Quantum free energy of a well with a radial quartic term at T = 1/2

With ħ and Boltzmann's constant 1, H = (p_x² + p_y²)/2 + V on the whole plane, and V = −x² + 2y² + (1/4)(x² + y²)². Bound F = −T ln Z, where Z = tr e^(−H/T).

Bounds are rounded outwards (lower ones down, upper ones up), and the gaps between them come from the printed numbers, unless stated otherwise.

Expanded, V = (1/4)x⁴ + (1/2)x²y² + (1/4)y⁴ − x² + 2y².

Take a Gaussian state centred at 0 with covariances [8/9, 0; 0, 2/9] in position and [14/23, 0; 0, 27/23] in momentum. By Wick, ⟨x⁴⟩ = 64/27, ⟨x²y²⟩ = 16/81, ⟨y⁴⟩ = 4/27, ⟨x²⟩ = 8/9 and ⟨y²⟩ = 2/9, so ⟨H⟩ = 41/46 + 16/27 + 8/81 + 1/27 − 8/9 + 4/9 = 4379/3726. The covariances' product has eigenvalues (n + ½)² = 6/23, 112/207, and those Bose occupations give the entropy S = Σ[(n + 1)ln(n + 1) − n ln n] ≈ 0.6615. Any state has ⟨H⟩ − TS ≥ F (Gibbs–Bogoliubov), so F ≤ 0.8446.

Oscillator states |n,m⟩ of frequencies 4/5 and 12/5 have ⟨H⟩ = (75/128)n² + (25/96)nm + (25/384)m² − (257/1920)n + (4279/1920)m + 943/960, whose lowest values are 0.982, 1.434, 3.058, 3.276, 3.989, 5.700. By Peierls's inequality their Boltzmann factors sum to at most Z, so all those with n, m ≤ 17 together give F ≤ 0.8023.

From below, V = (1/8)x² + (25/8)y² − 81/64 + P with P = (1/4)(x² + y² − 9/4)² ≥ 0. Dropping P lowers every level, and leaves a harmonic well with floor −81/64 and ω² = 1/4, 25/4. The floor plus Σ T ln(2 sinh(ω/2T)), about −1.26563 + 0.02066 + 1.24662, gives F ≥ 0.0016.

Golden–Thompson, tr e^(A+B) ≤ tr e^A e^B, puts F above its classical value: Z ≤ (T/2π) ∫e^(−V/T). The first factor is 0.07958, and interval arithmetic puts the integral at most 10.9371, so F ≥ 0.0694.

Jensen's inequality for paths about their centroid (Feynman–Hibbs) smears V with variance 1/(12T) = 1/6 into (1/4)x⁴ + (1/2)x²y² + (1/4)y⁴ − (2/3)x² + (7/3)y² + 2/9. The same formula then bounds Z from below, with an integral of at least 2.738, so F ≤ 0.7619.

Another split, picked for its gap in a larger basis, is V = (3/2)x² + (9/2)y² − 25/4 + P with P = (1/4)(x² + y² − 5)². Now keep P, and let Π project on the harmonic well's states of few quanta. The levels of ΠHΠ bound F from above. Replacing P by the smaller PΠ(ΠPΠ)⁻¹ΠP (Bazley–Fox) bounds it from below, and changes only finitely many harmonic levels, so the rest sum exactly. Gaps are relative to the estimated mean energy above V's minimum, Δ ≈ 2.06.
quanta | states | F ≥ | F ≤ | gap/Δ | time
1 | 3 | −0.711 | 1.197 | 93% | <0.01 s
2 | 6 | 0.303 | 0.859 | 27% | <0.01 s
4 | 15 | 0.658 | 0.679 | 1.0% | <0.01 s
6 | 28 | 0.6632 | 0.6667 | 0.17% | <0.01 s
8 | 45 | 0.66390 | 0.66428 | 0.018% | 0.01 s
12 | 91 | 0.6639634 | 0.6639691 | 0.00028% | 0.03 s
16 | 153 | 0.6639643 | 0.6639646 | 1.5×10⁻⁵% | 0.07 s
With 15 states the first levels lie in [0.862, 0.865], [1.26, 1.33], [2.44, 2.48], [3.19, 3.25], [3.49, 3.81], [3.77, 4.40]. With the first split, 45 states would leave an unrounded gap of 2.6% of Δ. That split's harmonic bound beats the first row's lower bound.

These are the bounds on F over a range of temperatures, with each simple method's parameters chosen anew.
T | harmonic: F ≥ | classical: F ≥ | 153 states | Gaussian: F ≤ | Peierls: F ≤ | Hibbs: F ≤
1 | −0.695 | −0.234 | [0.112, 0.113] | 0.354 | 0.265 | 0.131
1/2 | 0.001 | 0.069 | [0.663, 0.664] | 0.845 | 0.803 | 0.762
1/4 | 0.217 | −0.104 | [0.819, 0.820] | 0.952 | 0.944 | 1.228
1/8 | 0.279 | −0.373 | [0.858, 0.859] | 0.968 | 0.965 | 2.186